Two-dimensional B³⁺, odd under reflection: a lower bound from the local energy, built term by term

Electrons 1 and 2 move in the xy plane around a fixed nucleus of charge 5. Their distances from it are a and b, and from each other u, and ∇ acts on the coordinates of both. E is the lowest level with orbital angular momentum 0 whose spatial wave function is odd under y → −y. In units of 1/5 bohr and 25 hartree
  H = −∇²/2 + V, with V = −1/a − 1/b + 1/(5u).
A large variational calculation gives E ≈ −0.389951 (computed), and the continuum for this symmetry starts at −2/9 (the symmetry rules out s orbitals). The task is to prove a lower bound without a basis set.

The configurations are |a − b| ≤ u ≤ a + b. The cosines of the triangle's angles at 1, 2 and the nucleus are c₁ = (a² + u² − b²)/(2au), c₂ = (b² + u² − a²)/(2bu) and c = (a² + b² − u²)/(2ab). The Cartesian coordinates x₁, y₁, x₂, y₂ are measured from the nucleus. The lowest state is unique and has no nodes beyond those that its symmetry forces, so it is χ times a function of a, b and u that is symmetric in a and b, where χ = x₁y₂ − y₁x₂. As ∇²χ = 0, ∇²(χf) = χΔf, where Δf = ∇²f + 2∇χ·∇f/χ. Then
  |∇a|² = 1, |∇b|² = 1, |∇u|² = 2, ∇a·∇b = 0, ∇a·∇u = c₁, ∇b·∇u = c₂, Δa = 3/a, Δb = 3/b, Δu = 6/u.

The local energy of φ = χ exp(−S) is
  W = Hφ/φ = V + ΔS/2 − |∇S|²/2.
For any state ψ of this form, integration by parts gives ⟨ψ|H − W|ψ⟩ = ∫|∇ψ − ψ∇φ/φ|²/2 ≥ 0, so E ≥ inf W (Barta's inequality). Here S must be finite inside the region. It may have cusps, but no kink across a surface, which would add a delta function to W. W is concave in the coefficients of S, so optimizing them is a convex problem with one constraint for each configuration, and only a few constraints are active. Adding a multiple of f to S changes W at the rate Δf/2 − ∇S·∇f. It can raise the best bound by at most its coefficient times the sum of these rates, weighted by the active constraints' Lagrange multipliers. Limits are for ε → 0⁺. Where W diverges, the constraint is that its leading coefficient is not negative, and the rates are those of that coefficient. The rates use the printed coefficients. Multipliers and optimized values are only computed. The multipliers add up to 1, apart from those where W diverges, and negligible ones are left out. “Proved” means that W ≥ the bound, with its denominators cleared, was verified rigorously for all configurations by Bernstein subdivision. Proved bounds are rounded down, and the gaps and their percentages come from the bounds and E as printed.

Start with S = α(a + b) + βu, for which
  W = (3α − 2)/(2a) + (3α − 2)/(2b) + (15β + 1)/(5u) − α² − β² − αβc₁ − αβc₂.
With β = 0 and α = 0.667, E ≥ −0.445 is proved, which leaves a gap of 0.055 to the computed E.
At the optimum, the active constraints are:
  (1) a = 1/ε + 5, b = 5, u = 1/ε (electron 1 far away, in line on the same side of the nucleus): W → −α² − β² + 0.3α − 0.2, multiplier 1
  (2) a = 5 + ε, b = ε, u = 5 (electron 2 at the nucleus, in line on the same side of the nucleus): εW → 3α/2 − 1, multiplier 0.69
Constraint (1) lies on a = 1/ε + b, u = 1/ε, where
  W → (3α − 2)/(2b) − (α + β)²/2 − (α − β)²/2.

Each new term comes from a scan of simple ones, with constants sized from the variational wave function. Every candidate in turn is added, with all the coefficients roughly optimized, and one is picked by how much of the gap it closes, with a penalty for a long Δf. The other candidates shown are sampled afterwards, favouring those that gain, but leaving out any that beat it or nearly tie. Pairs of the candidates shown are tried too, though some may be skipped. A pair is kept only if it looks clearly better than those tried that include the term picked and have no tiny coefficient. The search also tries dropping a term that it added earlier, or changing any constant in it. These tries are reported only when they are adopted.

Round 1. About 110 candidates are tried for a term γf, including these:
  f = abu/(10 + a + b + u)³.
  f = ln(10 + a) + ln(10 + b), Δf = 3/(a(10 + a)) − 1/(10 + a)² + 3/(b(10 + b)) − 1/(10 + b)².
  f = ln(50 + a² + u²) + ln(50 + b² + u²), Δf = 24/(50 + a² + u²) − 4a²/(50 + a² + u²)² − 8u²/(50 + a² + u²)² − 8auc₁/(50 + a² + u²)² + 24/(50 + b² + u²) − 4b²/(50 + b² + u²)² − 8u²/(50 + b² + u²)² − 8buc₂/(50 + b² + u²)².
  f = a²/(10 + a + b + u) + b²/(10 + a + b + u).
  f = b²/(a + u) + a²/(b + u), Δf = 8/(a + u) − 3b²/(a(a + u)²) − 6b²/(u(a + u)²) − 4bc₂/(a + u)² + 2b²(3 + 2c₁)/(a + u)³ + 8/(b + u) − 3a²/(b(b + u)²) − 6a²/(u(b + u)²) − 4ac₁/(b + u)² + 2a²(3 + 2c₂)/(b + u)³.
  f = 1/(10 + a + b + u), Δf = −3/(a(10 + a + b + u)²) − 3/(b(10 + a + b + u)²) − 6/(u(10 + a + b + u)²) + 4(2 + c₁ + c₂)/(10 + a + b + u)³.
The rates are left out, because not all their weighted sums are reliable.
With all the coefficients optimized again:
  f | best γ | bound
  abu/(10 + a + b + u)³ | no gain (meaning under about 1% of what is left to gain)
  ln(10 + a) + ln(10 + b) | 2.1 | −0.405
  ln(50 + a² + u²) + ln(50 + b² + u²) | no gain
  a²/(10 + a + b + u) + b²/(10 + a + b + u) | −0.13 | −0.409
  b²/(a + u) + a²/(b + u) | −0.017 | −0.417
  1/(10 + a + b + u) | no gain
Keep ln(10 + a) + ln(10 + b), so that S = α(a + b) + βu + γ(ln(10 + a) + ln(10 + b)).
With γ = 2, β = −0.015 and α = 0.49, E ≥ −0.4052 is proved, which leaves a gap of 0.015.
At the optimum, the active constraints are:
  (1) a = 6.87, b = 1.32, u = 5.55 (in line on the same side of the nucleus): multiplier 0.52
  (2) a = 2.55, b = 2.55, u = 5.1 (in line on opposite sides of the nucleus): multiplier 0.48
Constraint (1) lies on a = b + ℓ, u = ℓ for some ℓ, where
  W = (3α − 2)/(2b) + (15β + 1)/(5ℓ) + 3γ/(2b(10 + b)) − γ/(2(10 + b)²) + 3γ/(2(10 + b + ℓ)(b + ℓ)) − γ/(2(10 + b + ℓ)²) + (3α − 2)/(2(b + ℓ)) − (α + β + γ/(10 + b + ℓ))²/2 − (α − β + γ/(10 + b))²/2.

Round 2. About 100 candidates are tried for a term δf, including these:
  f = b²/(a + u) + a²/(b + u).
  f = u²/(20 + a + b)², Δf = 16/(20 + a + b)² − 6u²/(a(20 + a + b)³) − 6u²/(b(20 + a + b)³) − 8u(c₁ + c₂)/(20 + a + b)³ + 12u²/(20 + a + b)⁴.
  f = (a − b)²/(20 + a + b)³, Δf = 6(a − b)/(a(20 + a + b)³) − 6(a − b)/(b(20 + a + b)³) + 4/(20 + a + b)³ − 9(a − b)²/(a(20 + a + b)⁴) − 9(a − b)²/(b(20 + a + b)⁴) + 24(a − b)²/(20 + a + b)⁵.
  f = abu/(30 + a + b + u)³.
  f = b²/(3 + a + u) + a²/(3 + b + u).
With all the coefficients optimized again:
  f | rates at (1), (2) | weighted sum | best δ | bound
  b²/(a + u) + a²/(b + u) | −1.6, 0.33 | −0.67 | −0.021 | −0.3970
  u²/(20 + a + b)² | 0.0114, −0.00973 | 0.0013 | 1.3 | −0.4036
  (a − b)²/(20 + a + b)³ | −0.00031, 0.00013 | −0.000099 | −34 | −0.4024
  abu/(30 + a + b + u)³ | 0.00013, −0.000053 | 0.000042 | 81 | −0.4025
  b²/(3 + a + u) + a²/(3 + b + u) | −0.88, 0.19 | −0.37 | −0.038 | −0.3958
Keep b²/(3 + a + u) + a²/(3 + b + u), so that S = α(a + b) + βu + γ(ln(10 + a) + ln(10 + b)) + δ(b²/(3 + a + u) + a²/(3 + b + u)).
With δ = −0.038, γ = 0.4, β = −0.03 and α = 0.628, E ≥ −0.3959 is proved, which leaves a gap of 0.0059.
At the optimum, the active constraints are:
  (1) a = 4.15, b = 1.6, u = 4.17 (80° apart as seen from the nucleus): multiplier 0.96
  (2) a = 1/ε + 7, b = 7, u = 1/ε + 14 (electron 1 far away, in line on opposite sides of the nucleus): multiplier 0.04
Constraint (2) lies on a = 1/ε + 0.5ℓ, b = 0.5ℓ, u = 1/ε + ℓ for some ℓ, where
  W → (3α − 3δ − 2)/ℓ − (α + β + δ)²/2 + 3γ/(ℓ(10 + 0.5ℓ)) − γ/(2(10 + 0.5ℓ)²) − (α + β − 2δ + γ/(10 + 0.5ℓ))²/2.

Round 3. About 100 candidates are tried for a term ηf, including these:
  f = ln(10 + a + b + u), Δf = 3/(a(10 + a + b + u)) + 3/(b(10 + a + b + u)) + 6/(u(10 + a + b + u)) − 2(2 + c₁ + c₂)/(10 + a + b + u)².
  f = ln(3 + a + b + u), Δf = 3/(a(3 + a + b + u)) + 3/(b(3 + a + b + u)) + 6/(u(3 + a + b + u)) − 2(2 + c₁ + c₂)/(3 + a + b + u)².
  f = ln(100 + a² + u²) + ln(100 + b² + u²), Δf = 24/(100 + a² + u²) − 4a²/(100 + a² + u²)² − 8u²/(100 + a² + u²)² − 8auc₁/(100 + a² + u²)² + 24/(100 + b² + u²) − 4b²/(100 + b² + u²)² − 8u²/(100 + b² + u²)² − 8buc₂/(100 + b² + u²)².
  f = ab/(5 + a + b), Δf = 3a/(b(5 + a + b)) + 3b/(a(5 + a + b)) − 5a/(5 + a + b)² − 5b/(5 + a + b)² + 4ab/(5 + a + b)³.
  f = u²/(20 + a + b)².
  f = (a − u)/(10 + a + u) + (b − u)/(10 + b + u).
  f = a²/(3 + a) + b²/(3 + b), Δf = 8/(3 + a) − 7a/(3 + a)² + 2a²/(3 + a)³ + 8/(3 + b) − 7b/(3 + b)² + 2b²/(3 + b)³.
With all the coefficients optimized again:
  f | rates at (1), (2) | weighted sum | best η | bound
  ln(10 + a + b + u) | −0.0033, 0 | −0.0032 | −0.21 | −0.3955
  ln(3 + a + b + u) | −0.012, 0 | −0.012 | −0.0084 | −0.3957
  ln(100 + a² + u²) + ln(100 + b² + u²) | 0.032, 0 | 0.031 | 0.11 | −0.3938
  ab/(5 + a + b) | 0.031, −0.48 | 0.011 | no gain
  u²/(20 + a + b)² | 0.0027, 0 | 0.0026 | 1.1 | −0.3935
  (a − u)/(10 + a + u) + (b − u)/(10 + b + u) | 0.0069, 0 | 0.0066 | 0.25 | −0.3945
  a²/(3 + a) + b²/(3 + b) | 0.081, −0.99 | 0.038 | 0.0054 | −0.3957
Keep u²/(20 + a + b)², so that S = α(a + b) + βu + γ(ln(10 + a) + ln(10 + b)) + δ(b²/(3 + a + u) + a²/(3 + b + u)) + ηu²/(20 + a + b)².
With η = 1, δ = −0.04, γ = 0.3, β = −0.046 and α = 0.6385, E ≥ −0.3937 is proved, which leaves a gap of 0.0037.
At the optimum, the active constraints are:
  (1) a = 3.67, b = 1.61, u = 3.58 (74° apart as seen from the nucleus): multiplier 0.82
  (2) a = 12.9, b = 1.9, u = 14.8 (in line on opposite sides of the nucleus): multiplier 0.17
  (3) a = 1/ε + 10, b = 10, u = 1/ε (electron 1 far away, in line on the same side of the nucleus): W → −α² − αγ/20 − αδ − β² + βγ/20 − βδ − γ²/800 − δ²/2 + 3α/20 + γ/160 − 3δ/20 − 1/10, multiplier 0.01

Round 4. About 100 candidates are tried for a term ζf, including these:
  f = abu/(3 + a + b + u)³.
  f = 1/(3 + a + u) + 1/(3 + b + u), Δf = −3/(a(3 + a + u)²) − 6/(u(3 + a + u)²) + 2(3 + 2c₁)/(3 + a + u)³ − 3/(b(3 + b + u)²) − 6/(u(3 + b + u)²) + 2(3 + 2c₂)/(3 + b + u)³.
  f = u²/(a + b), Δf = 16/(a + b) − 3u²/(a(a + b)²) − 3u²/(b(a + b)²) − 4u(c₁ + c₂)/(a + b)² + 4u²/(a + b)³.
  f = ln(50 + a² + b² + u²), Δf = 4(400 + 7a² + 7b² + 4u²)/(50 + a² + b² + u²)².
  f = au/(3 + a + u)² + bu/(3 + b + u)².
With all the coefficients optimized again:
  f | rates at (1), (2), (3) | weighted sum | best ζ | bound
  abu/(3 + a + b + u)³ | −0.00086, 0.00040, 0 | −0.00064 | −2.3 | −0.3923
  1/(3 + a + u) + 1/(3 + b + u) | 0.0029, 0.0048, 0 | 0.0032 | 0.036 | −0.3934
  u²/(a + b) | 0.53, −1.7, 1.4 | 0.16 | 0.0050 | −0.3929
  ln(50 + a² + b² + u²) | 0.042, −0.098, 0 | 0.018 | 0.033 | −0.3931
  au/(3 + a + u)² + bu/(3 + b + u)² | −0.0092, 0.00053, 0 | −0.0075 | −0.23 | −0.3925
Keep abu/(3 + a + b + u)³, so that S = α(a + b) + βu + γ(ln(10 + a) + ln(10 + b)) + δ(b²/(3 + a + u) + a²/(3 + b + u)) + ηu²/(20 + a + b)² + ζabu/(3 + a + b + u)³.
With ζ = −2.2, η = 1.1, δ = −0.053, γ = 0.5, β = −0.0511 and α = 0.6348, E ≥ −0.3925 is proved, which leaves a gap of 0.0025.
At the optimum, the active constraints are:
  (1) a = 3.63, b = 1.87, u = 3.5 (71° apart as seen from the nucleus): multiplier 0.8
  (2) a = 9.05, b = 2.05, u = 11.1 (in line on opposite sides of the nucleus): multiplier 0.2
  (3) a = 2 + ε, b = ε, u = 2 (electron 2 at the nucleus, in line on the same side of the nucleus): εW → 3α/2 + 3γ/20 − 6δ/25 + 6ζ/343 − 3η/2662 − 1, multiplier 0.067

Round 5. About 50 candidates are tried for a term κf, including these:
  f = (a − b)²/(2 + u), Δf = 6(a − b)/(a(2 + u)) − 6(a − b)/(b(2 + u)) + 4/(2 + u) − 6(a − b)²/(u(2 + u)²) + 4(a − b)(c₂ − c₁)/(2 + u)² + 4(a − b)²/(2 + u)³.
  f = u²/(5 + u), Δf = 16/(5 + u) − 14u/(5 + u)² + 4u²/(5 + u)³.
  f = au/(a + b + u) + bu/(a + b + u), Δf = (6a³b − 2a³u + 12a²b² − 2a²bu + 2a²u² + 6ab³ − 2ab²u + 3au³ − 2b³u + 2b²u² + 3bu³)/(abu(a + b + u)²).
  f = ab/(a + b), Δf = 3a/(b(a + b)) + 3b/(a(a + b)) − 5a/(a + b)² − 5b/(a + b)² + 4ab/(a + b)³.
  f = ab/(2 + a + b), Δf = 3a/(b(2 + a + b)) + 3b/(a(2 + a + b)) − 5a/(2 + a + b)² − 5b/(2 + a + b)² + 4ab/(2 + a + b)³.
With all the coefficients optimized again:
  f | rates at (1), (2), (3) | weighted sum | best κ | bound
  (a − b)²/(2 + u) | 0.082, −0.056, −1.5 | −0.046 | −0.015 | −0.39187
  u²/(5 + u) | 0.242, −0.866, 0 | 0.020 | 0.0045 | −0.39229
  au/(a + b + u) + bu/(a + b + u) | 0.026, −0.33, 0.38 | −0.020 | −0.022 | −0.39203
  ab/(a + b) | −0.056, −0.027, 1.5 | 0.050 | 0.011 | −0.39204
  ab/(2 + a + b) | −0.035, −0.024, 0.75 | 0.017 | 0.014 | −0.39220
Keep (a − b)²/(2 + u), so that S = α(a + b) + βu + γ(ln(10 + a) + ln(10 + b)) + δ(b²/(3 + a + u) + a²/(3 + b + u)) + ηu²/(20 + a + b)² + ζabu/(3 + a + b + u)³ + κ(a − b)²/(2 + u).
With κ = −0.015, ζ = −1.4, η = 1.2, δ = −0.017, γ = 0.54, β = −0.0478 and α = 0.6132, E ≥ −0.3919 is proved, which leaves a gap of 0.0019.
At the optimum, the active constraints are:
  (1) a = 3.65, b = 2.09, u = 3.45 (68° apart as seen from the nucleus): multiplier 0.76
  (2) a = 6.65, b = 1.85, u = 8.5 (in line on opposite sides of the nucleus): multiplier 0.24
  (3) a = 1.2 + ε, b = ε, u = 1.2 (electron 2 at the nucleus, in line on the same side of the nucleus): the coefficient of 1/ε in W, multiplier 0.094

Round 6. About 12 candidates are tried for a term νf, including these:
  f = (a − b)²/(20 + a + b)², Δf = 6(a − b)/(a(20 + a + b)²) − 6(a − b)/(b(20 + a + b)²) + 4/(20 + a + b)² − 6(a − b)²/(a(20 + a + b)³) − 6(a − b)²/(b(20 + a + b)³) + 12(a − b)²/(20 + a + b)⁴.
  f = 1/(3 + a + b + u), Δf = −3/(a(3 + a + b + u)²) − 3/(b(3 + a + b + u)²) − 6/(u(3 + a + b + u)²) + 4(2 + c₁ + c₂)/(3 + a + b + u)³.
  f = ln(3 + a + b + u).
  f = abu/(3 + a + b + u)².
  f = ln(3 + a + u) + ln(3 + b + u), Δf = 3/(a(3 + a + u)) + 6/(u(3 + a + u)) − (3 + 2c₁)/(3 + a + u)² + 3/(b(3 + b + u)) + 6/(u(3 + b + u)) − (3 + 2c₂)/(3 + b + u)².
  f = (a − u)/(3 + a + u) + (b − u)/(3 + b + u).
With all the coefficients optimized again:
  f | rates at (1), (2), (3) | weighted sum | best ν | bound
  (a − b)²/(20 + a + b)² | 0.00187, −0.00324, −0.00846 | −0.00015 | no gain
  1/(3 + a + b + u) | 0.0023, 0.0037, −0.051 | −0.0022 | −0.11 | −0.39169
  ln(3 + a + b + u) | −0.0078, −0.064, 0.28 | 0.0050 | 0.022 | −0.39178
  abu/(3 + a + b + u)² | −0.012, −0.0012, 0.074 | −0.0025 | −0.037 | −0.39181
  ln(3 + a + u) + ln(3 + b + u) | 0.00279, −0.144, 0.357 | 0.0011 | no gain
  (a − u)/(3 + a + u) + (b − u)/(3 + b + u) | −0.048, 0.067, 0.46 | 0.023 | 0.028 | −0.39130
Keep (a − u)/(3 + a + u) + (b − u)/(3 + b + u), so that S = α(a + b) + βu + γ(ln(10 + a) + ln(10 + b)) + δ(b²/(3 + a + u) + a²/(3 + b + u)) + ηu²/(20 + a + b)² + ζabu/(3 + a + b + u)³ + κ(a − b)²/(2 + u) + ν((a − u)/(3 + a + u) + (b − u)/(3 + b + u)).
With ν = 0.028, κ = −0.019, ζ = −1.54, η = 0.76, δ = −0.011, γ = 0.42, β = −0.0362 and α = 0.6154, E ≥ −0.39135 is proved, which leaves a gap of 0.0014.

In all, S = 0.6154(a + b) − 0.0362u + 0.42(ln(10 + a) + ln(10 + b)) − 0.011(b²/(3 + a + u) + a²/(3 + b + u)) + 0.76u²/(20 + a + b)² − 1.54abu/(3 + a + b + u)³ − 0.019(a − b)²/(2 + u) + 0.028((a − u)/(3 + a + u) + (b − u)/(3 + b + u))
gives E ≥ −0.39135. The gap is 2.5% of the first one, and 0.83% of the binding energy. Optimized, all the terms give −0.39130, and leaving out one that was added earlier would give:
  without ln(10 + a) + ln(10 + b): −0.3987
  without b²/(3 + a + u) + a²/(3 + b + u): −0.39188
  without u²/(20 + a + b)²: −0.3921
  without abu/(3 + a + b + u)³: −0.3924
  without (a − b)²/(2 + u): −0.3922